The Cl1–S2 midpoint density in sulfuryl chloride from density matrices under an energy cap

Sulfuryl chloride, Cl₂O₂S, has the SMILES ClS(Cl)(=O)=O, whose order numbers its heavy atoms. The conformer taken has these (x, y, z) in Å and their images under x → −x and y → −y: Cl1 (0, 1.56, 1.04), S2 (0, 0, −0.23), O4 (1.25, 0, −0.92). Ĥ is the Coulomb Hamiltonian of 8 electrons (58 more are frozen) in 8 orbitals: 8b₂² 9b₂² 7b₁² 3a₂² of Hartree–Fock (RHF) in cc-pVDZ, and the 4 virtual combinations closest to the STO-3G space. Its rounded integrals define a finite-basis problem, not the continuum one. Energies are in mEh, with totals counted from E(RHF) = −1466.139 Eh. The Fock levels are 8b₂ −520, 9b₂ −503, 7b₁ −502, 3a₂ −502, 15a₁ 86 (38% on S2), 10b₂ 190 (53% on S2), 16a₁ 417 (52% on S2) and 8b₁ 543 (57% on S2). Percentages are uncertified weights of orbitals on atoms and, below, of vectors in excitations i → a of the RHF determinant (only the largest are listed).

ψ is the lowest of 468 ¹A₁ states (in C₂v), and A is the Cl1–S2 midpoint density, the density of all electrons halfway between those nuclei, averaged over its C₂v images (in a₀⁻³). Operators are projected on these states. Enclose ⟨A⟩ in ψ by semidefinite programs over the 319 elements of the one- and two-electron density matrices, given the electron number N, the spin S and an upper bound U on the energy. Bounds are rounded outwards. Widths are taken from the printed bounds; other table entries, intermediate steps and diagnostics use unrounded values.

The one-electron matrix of A has the rounded eigenvalues 0 (×6), 0.00055, 0.01987, and the frozen electrons add 0.13635. Filling the unrounded ones from either end with 4 pairs gives A₋ = 0.1363 ≤ A ≤ A₊ = 0.1772. Shell by shell, RHF gives 0.13635 (frozen electrons) + 2×0.01784 (8b₂) + 2×0.00069 (9b₂) ≈ 0.1734. Every state has ⟨O†O⟩ ≥ 0 for O ~ aa (D), a†a† (Q) and a†a (G), and ⟨O†O + OO†⟩ ≥ 0 for aaa (T1) and a†aa (T2). For O ~ a†a that keep its spin and spatial symmetry, the eigenstate ψ also obeys 5 Brillouin equations ⟨[Ĥ, O]⟩ = 0 (B) and, being the lowest, stability, ⟨[O†, [Ĥ, O]]⟩ ≥ 0 (St). So ⟨A⟩ lies between the extremes of A over all density matrices that pass these tests and have ⟨Ĥ⟩ ≤ U; no gap is needed. With U = −10.61, from full CI, verified dual solutions give these intervals, whose widths are in units of 0.000374, the distance from RHF's 0.173401 to the uncertified true 0.173027:
conditions | largest block | seconds | energy ≥ | ⟨A⟩ | width
D and occupations ≤ 2 | 13 | 0.14 | −1292 | [0.1363, 0.1772] | 110
DQ | 13 | 0.19 | −36 | [0.1682, 0.1753] | 19
DQG | 18 | 0.36 | −12.3 | [0.1720, 0.1739] | 5.1
DQG + B | 18 | 0.34 | −12.3 | [0.17263, 0.17326] | 1.7
DQG + T1 + T2 | 132 | 8.1 | −10.641 | [0.17290, 0.17315] | 0.67
DQG + T1 + T2 + B | 132 | 7.7 | −10.641 | [0.172984, 0.173066] | 0.22

B removes 67% of the DQG width. It cannot raise the energy bound, since the relaxed set is closed under orbital rotations. T1 and T2 take the distance from that bound to U from 1.69 to 0.031, for which a square-root law predicts a width of 0.0019×√(0.031/1.69) ≈ 0.00026; it is 0.00025. Keeping occupations between 0 and 2, DQG + B gives [0.17231, 0.17329] without D, [0.17246, 0.17330] without Q and [0.1699, 0.1735] without G.

On states of this N and S, with the squares O†O sorted by O's spin, the DQG certificates read, with rounded multipliers, A − 0.1720 ⪰ 0.000295(U − Ĥ) + squares, whose mean in ψ includes 45% from singlet G, 23% from triplet G and 10% from singlet D; and 0.1739 − A ⪰ 0.000226(U − Ĥ) + squares, whose mean in ψ includes 43% from singlet G, 27% from triplet G and 9.9% from triplet D. DQG's extreme one-electron density matrices (uncertified) differ most in:
element | of A | at the minimum | in ψ | at the maximum
8b₂–10b₂ | 0.0049 | −0.090 | −0.015 | 0.060
9b₂–10b₂ | 0.00097 | −0.016 | −0.005 | 0.006
7b₁–8b₁ | 0 | 0.012 | 0.005 | −0.001
8b₂ | 0.01783 | 1.978 | 1.988 | 1.990
The minimum has |⟨[Ĥ, O]⟩| = 76 for the rotation of 8b₂ into 10b₂, and a violated doublet T2 condition, led by a†(15a₁) a(15a₁) a(8b₂). The maximum has |⟨[Ĥ, O]⟩| = 77 for the rotation of 8b₂ into 10b₂, and a violated doublet T2 condition, led by a†(10b₂) a(15a₁) a(8b₂).

Looser caps give these intervals, beside the extremes over genuine states under the same cap:
cap U | all ¹A₁ states (uncertified) | DQG | DQG + B | DQG + B + St
none | – | [0.1363, 0.1772] | [0.1364, 0.1771] | [0.1364, 0.1768]
0 (RHF) | [0.1705, 0.1748] | [0.1702, 0.1750] | [0.1716, 0.1735] | [0.1716, 0.1735]
−10.5 (CISD) | [0.17280, 0.17325] | [0.1720, 0.1739] | [0.17261, 0.17326] | [0.17261, 0.17326]
−10.61 (full CI) | [0.172996, 0.173059] | [0.1720, 0.1739] | [0.17263, 0.17326] | [0.17263, 0.17326]

Under the RHF cap, DQG + B gives a narrower interval than perfect knowledge of which density matrices belong to states would. The RHF value, 0.1734014, is first excluded by DQG + B, and DQG + T1 + T2 + B proves that correlation in this space lowers ⟨A⟩ by 0.000335 to 0.000418 a₀⁻³.